Testing second-order perturbation theory for a three-term power-law potential in four dimensions

(a) A particle in four dimensions has H = −∇² + V with V = r²/20 + r/10 − 5/r (ħ²/2m = 1). E₀ is its lowest energy with angular momentum ℓ = 1. Let C be the energy through second order in P = r²/20 + r/10. First order is too high and the second-order term is negative, which suggests E₀ ≥ C. Prove or refute this.
(b) As in (a), with V = r²/10 + r/10 − 5/r and P = r²/10 + r/10.

Bounds are rounded outwards (lower ones down, upper ones up), and in the proof C is rounded towards E₀. Gaps and percentages come from the rounded numbers as printed.

(a) Writing ψ = rYf(r), with Y a spherical harmonic, makes f a radial function in 6 dimensions, with ∇²f = f″ + 5f′/r and weight r⁵.

Without P the state is φ = e^(−r), at energy −1. Averaging over the normalized φ², ⟨rⁿ⁺¹⟩/⟨rⁿ⟩ = (n + 6)/2, so ⟨r⟩ = 3, ⟨r²⟩ = 21/2, ⟨r⁴⟩ = 189 and ⟨r⁵⟩ = 945. Then the first order is ⟨r²/20 + r/10⟩ = 21/40 + 3/10 = 33/40. The correction gφ solves −∇²g + 2g′ = −r²/20 − r/10 + 33/40, and matching powers gives g = −r³/120 − 11r²/160. The second order is
  ⟨g(P − 33/40)⟩ = ⟨−r⁵/2400 − 41r⁴/9600 + 363r²/6400⟩ = −63/160 − 2583/3200 + 7623/12800 = −7749/12800
so C = −1 + 33/40 − 7749/12800 = −9989/12800 < −0.7803.

For real W(r), integrating ‖f′ + Wf‖² by parts gives H = A†A + U, with A = d/dr + W and U = V + div W − W², where div W = W′ + 5W/r (it is enough to treat f that vanish near r = 0). As A†A ≥ 0, E₀ ≥ inf U, and a number lies under U if the difference can be written with no negative term. With W = a, U = r²/20 + r/10 − a² + (5a − 5)/r, and inf U is largest near a = 1.24. For W = 4/3,
  div W = 20/(3r) and W² = 16/9
  U = r²/20 + r/10 − 16/9 + 5/(3r)
  r(U + 3/5) = r³/20 + r²/10 − 53r/45 + 5/3 = (r − 2)²(r/20 + 103/450) + (16/225)(r − 13/4)² ≥ 0
so E₀ ≥ −3/5 = −0.6. That exceeds C, so the claim is true here.

Upper bound. The mean energy of any trial state is at least E₀. The state f = e^(−ar) has ⟨rⁿ⁺¹⟩/⟨rⁿ⟩ = (n + 6)/(2a), and kinetic energy a². So ⟨H⟩ = a² + 21/(40a²) + 3/(10a) − 2a, which has a minimum near a = 1.32, and a = 4/3 gives E₀ ≤ 16/9 + 189/640 + 9/40 − 8/3 = −2123/5760 < −0.3685.

A more flexible state does better. Take f = (1 + 5r/3)φ with φ = e^(−5r/3), so that f′/φ = −25r/9. Averaging over the normalized φ², ⟨rⁿ⁺¹⟩/⟨rⁿ⟩ = 3(n + 6)/10, so ⟨1/r⟩ = 2/3, ⟨r⟩ = 9/5, ⟨r²⟩ = 189/50, ⟨r³⟩ = 1134/125 and ⟨r⁴⟩ = 15309/625. Then
  norm = ⟨25r²/9 + 10r/3 + 1⟩ = 21/2 + 6 + 1 = 35/2
  kinetic = ⟨625r²/81⟩ = 175/6
  potential = ⟨5r⁴/36 + 4r³/9 + 23r²/60 − 1241r/90 − 50/3 − 5/r⟩ = 1701/500 + 504/125 + 1449/1000 − 1241/50 − 50/3 − 10/3 = −35937/1000
and E₀ ≤ (175/6 − 35937/1000)/(35/2) < −0.3868.

So −0.6000 ≤ E₀ ≤ −0.3868, a gap of 13% of the kinetic energy (1.69). Numerically (uncertified) E₀ ≈ −0.39031. On the same scale the lower bound misses it by 12%, and the upper bounds −0.3685 and −0.3868 by 1.3% and 0.21%. C ≈ −0.78039 lies below the numerical E₀ by 23% of that scale.

(b) Without P the state is φ = e^(−r), at energy −1. Averaging over the normalized φ², ⟨rⁿ⁺¹⟩/⟨rⁿ⟩ = (n + 6)/2, so ⟨r⟩ = 3, ⟨r²⟩ = 21/2, ⟨r³⟩ = 42, ⟨r⁴⟩ = 189 and ⟨r⁵⟩ = 945. Then the first order is ⟨r²/10 + r/10⟩ = 21/20 + 3/10 = 27/20. The correction gφ solves −∇²g + 2g′ = −r²/10 − r/10 + 27/20, and matching powers gives g = −r³/60 − 9r²/80. The second order is
  ⟨g(P − 27/20)⟩ = ⟨−r⁵/600 − 31r⁴/2400 + 9r³/800 + 243r²/1600⟩ = −63/40 − 1953/800 + 189/400 + 5103/3200 = −6237/3200
so C = −1 + 27/20 − 6237/3200 = −5117/3200 < −1.599.

With W = a, U = r²/10 + r/10 − a² + (5a − 5)/r, and inf U is largest near a = 1.33. For W = 3/2,
  div W = 15/(2r) and W² = 9/4
  U = r²/10 + r/10 − 9/4 + 5/(2r)
  r(U + 9/20) = r³/10 + r²/10 − 9r/5 + 5/2 = (r − 2)²(r/10 + 2/5) + (1/10)(r − 3)² ≥ 0
so E₀ ≥ −9/20 = −0.45. That exceeds C, so the claim is true here.

Upper bound. The state f = e^(−ar) has ⟨rⁿ⁺¹⟩/⟨rⁿ⟩ = (n + 6)/(2a), and kinetic energy a². So ⟨H⟩ = a² + 21/(20a²) + 3/(10a) − 2a, which has a minimum near a = 1.43, and a = 3/2 gives E₀ ≤ 9/4 + 7/15 + 1/5 − 3 = −1/12 < −0.083.

A more flexible state does better. Take f = (1 + 12r/5)φ with φ = e^(−9r/5), so that f′/φ = 3/5 − 108r/25. Averaging over the normalized φ², ⟨rⁿ⁺¹⟩/⟨rⁿ⟩ = 5(n + 6)/18, so ⟨1/r⟩ = 18/25, ⟨r⟩ = 5/3, ⟨r²⟩ = 175/54, ⟨r³⟩ = 1750/243 and ⟨r⁴⟩ = 4375/243. Then
  norm = ⟨144r²/25 + 24r/5 + 1⟩ = 56/3 + 8 + 1 = 83/3
  kinetic = ⟨11664r²/625 − 648r/125 + 9/25⟩ = 1512/25 − 216/25 + 9/25 = 261/5
  potential = ⟨72r⁴/125 + 132r³/125 + 29r²/50 − 287r/10 − 24 − 5/r⟩ = 280/27 + 616/81 + 203/108 − 287/6 − 24 − 18/5 = −90037/1620
and E₀ ≤ (261/5 − 90037/1620)/(83/3) = −5473/44820 < −0.122.

So −0.450 ≤ E₀ ≤ −0.122, a gap of 17% of the kinetic energy (1.98). Numerically (uncertified) E₀ ≈ −0.1313. On the same scale the lower bound misses it by 16%, and the upper bounds −0.083 and −0.122 by 2.4% and 0.47%. C ≈ −1.5991 lies below the numerical E₀ by 74% of that scale.